Bounds on the spin states of ions of spin 1/2 and 3/2 joined by a ligand at 150°

The cluster has six orbitals and eight electrons, with model parameters in eV:
- ion A: orbital d₁ at ε = 0; U = 4
- ligand L: orbitals x and y at ε = −6; U = 4, J = 1.2
- ion B: orbitals d₁, d₂ and d₃ at ε = −4.8; U = 4, J = 0.8
Each atom has Σ εᵢnᵢ + U Σ nᵢ↑nᵢ↓, plus Kanamori's (U − 5J/2)nᵢnⱼ − 2J Sᵢ·Sⱼ + J(c†ᵢ↑c†ᵢ↓cⱼ↓cⱼ↑ + h.c.) for each pair of its orbitals. The hopping −t Σσ (c†ᵢσ cⱼσ + h.c.) has t = 1.45 for A(d₁)–L(x); t = −1.45 for B(d₁)–L(x); t = 0.39 for A(d₁)–L(y) and B(d₁)–L(y).

E(S) is this finite model's lowest energy with total spin S, measured from −21.6 eV, the rounded minimum without hopping. Which spin is lowest, and how much of the Hilbert space does a proof need?

Bounds are rounded outwards (lower ones down, upper ones up, after a tiny safety margin that can shift even round values). Unless stated otherwise, differences and percentages come from the printed numbers.

Write n(s) for an atom with n electrons and spin s. The atomic multiplets used below are
- A: 0(0) at 0; 1(1/2) at 0; 2(0) at 4
- L: 2(1) at −11.6; 2(0) at −9.2 and −6.8; 3(1/2) at −12; 4(0) at −12
- B: 2(1) at −8; 3(3/2) at −9.6; 3(1/2) at −7.2; 4(1) at −5.6; 4(0) at −4

Sort the states of spin S into classes by the multiplet on each atom. If a state's parts have lengths xₖ, then ⟨H⟩ ≥ Σ fₖxₖ² − 2Σ τₖₗxₖxₗ, where fₖ is class k's atomic energy and τₖₗ, for l < k, is the norm of the hopping between two classes. So this comparison matrix's lowest eigenvalue bounds E(S) from below. H also conserves the parity of the electron count in each of {A(d₁), L(x), L(y), B(d₁)}, B(d₂) and B(d₃), so each parity sector can have its own matrix, and E(S) is at least the least of their bounds. Numerically a lowest state lies in (even, odd, odd) for S = 1 and 2. There the matrix has 12 classes for S = 1 and four classes for S = 2.

class | A L B | f | τ to earlier rows, S = 1 | τ to earlier rows, S = 2 | x² at the bound, S = 1 | true weight
1 | 1(1/2) 4(0) 3(3/2) | 0 | – | – | 0.610 | 0.766
2 | 1(1/2) 4(0) 3(1/2) | 2.4 | – | no such state | 0.051 | 0.001
3 | 0(0) 4(0) 4(1) | 4 | – | no such state | 0.027 | 0.013
4 | 1(1/2) 3(1/2) 4(1) | 4 | 1.50 to 1, 1.50 to 2, 2.12 to 3 | 1.50 to 1 | 0.177 | 0.107
5 | 2(0) 3(1/2) 3(3/2) | 4 | 1.50 to 1 | 1.50 to 1 | 0.091 | 0.097
6 | 1(1/2) 3(1/2) 4(0) | 5.6 | 1.50 to 2 | no such state | 0.003 | <10⁻⁵
7 | 2(0) 4(0) 2(1) | 5.6 | 1.73 to 5 | no such state | 0.008 | 0.006
8 | 2(0) 3(1/2) 3(1/2) | 6.4 | 1.50 to 2, 1.23 to 7 | no such state | 0.009 | 0.001
9 | 2(0) 2(1) 4(1) | 8.4 | 1.50 to 4, 0.867 to 5, 1.23 to 8 | 1.50 to 4, 1.50 to 5 | 0.011 | 0.0006
10 | 2(0) 2(1) 4(0) | 10 | 1.50 to 6, 1.50 to 8 | no such state | 0.0004 | <10⁻⁵
11 | 2(0) 2(0) 4(1) | 10.8 | 1.50 to 4, 1.23 to 5, 0.867 to 8 | no such state | 0.008 | 0.005
12 | 2(0) 2(0) 4(1) | 13.2 | 1.50 to 4, 1.23 to 5, 0.867 to 8 | no such state | 0.005 | 0.003

With their entries unrounded, the matrices' lowest eigenvalues are at least −1.387 and −0.999. Next, keep all states below a cut in f. Alone they give an upper bound. Keeping their coupling to the rest, whose own block is replaced by floors from its comparison matrix, gives a lower bound. For S = 1 the cuts keep 1, 6, 39, 66 and 96 of 105 states. The last row is a verified diagonalization, and the others took 0.2 s in all.

method | E(1) | E(2)
classes by charge alone | ≥ −1.772 | ≥ −1.018
classes by multiplet | ≥ −1.676 | ≥ −1.018
classes by multiplet and parity | ≥ −1.387 | ≥ −0.999
cut at 1 eV | [−1.387, 0.001] | [−0.999, 0.001]
cut at 3 eV | [−1.387, 0.001] | [−0.999, 0.001]
cut at 6 eV | [−1.094, −0.988] | [−0.939, −0.917]
cut at 10 eV | [−1.088, −0.995] | [−0.939, −0.938]
cut at 16 eV | [−1.088, −1.087] | [−0.939, −0.938]
all states | [−1.0874, −1.0873] | [−0.9381, −0.9380]

For S = 1 the multiplet bound in the sector shown misses the last row's upper end by 0.2997 eV, or 28% of |E(1)|, which measures the gain from hopping. Making the true state's couplings between classes all negative accounts for 0.2% of the unrounded slack; that part is interference around loops of classes. The ground state is a triplet, as the same diagonalization puts the spins not shown at or above 0.80 eV, and the quintet is 149.2 to 149.4 meV higher. Given its upper bound, the rows down to classes by charge alone already exclude the other spin shown.

With every hopping scaled, the bound by multiplet and parity and a numerical eigenvector give these brackets.

factor | E(1) | E(2) | width/|E(1)|
0.25 | [−0.0718, −0.0702] | [−0.06982, −0.06939] | 2.3%
0.5 | [−0.302, −0.279] | [−0.2722, −0.2663] | 8.2%
1.5 | [−3.225, −2.340] | [−2.014, −1.830] | 38%
2 | [−5.407, −3.903] | [−3.198, −2.840] | 39%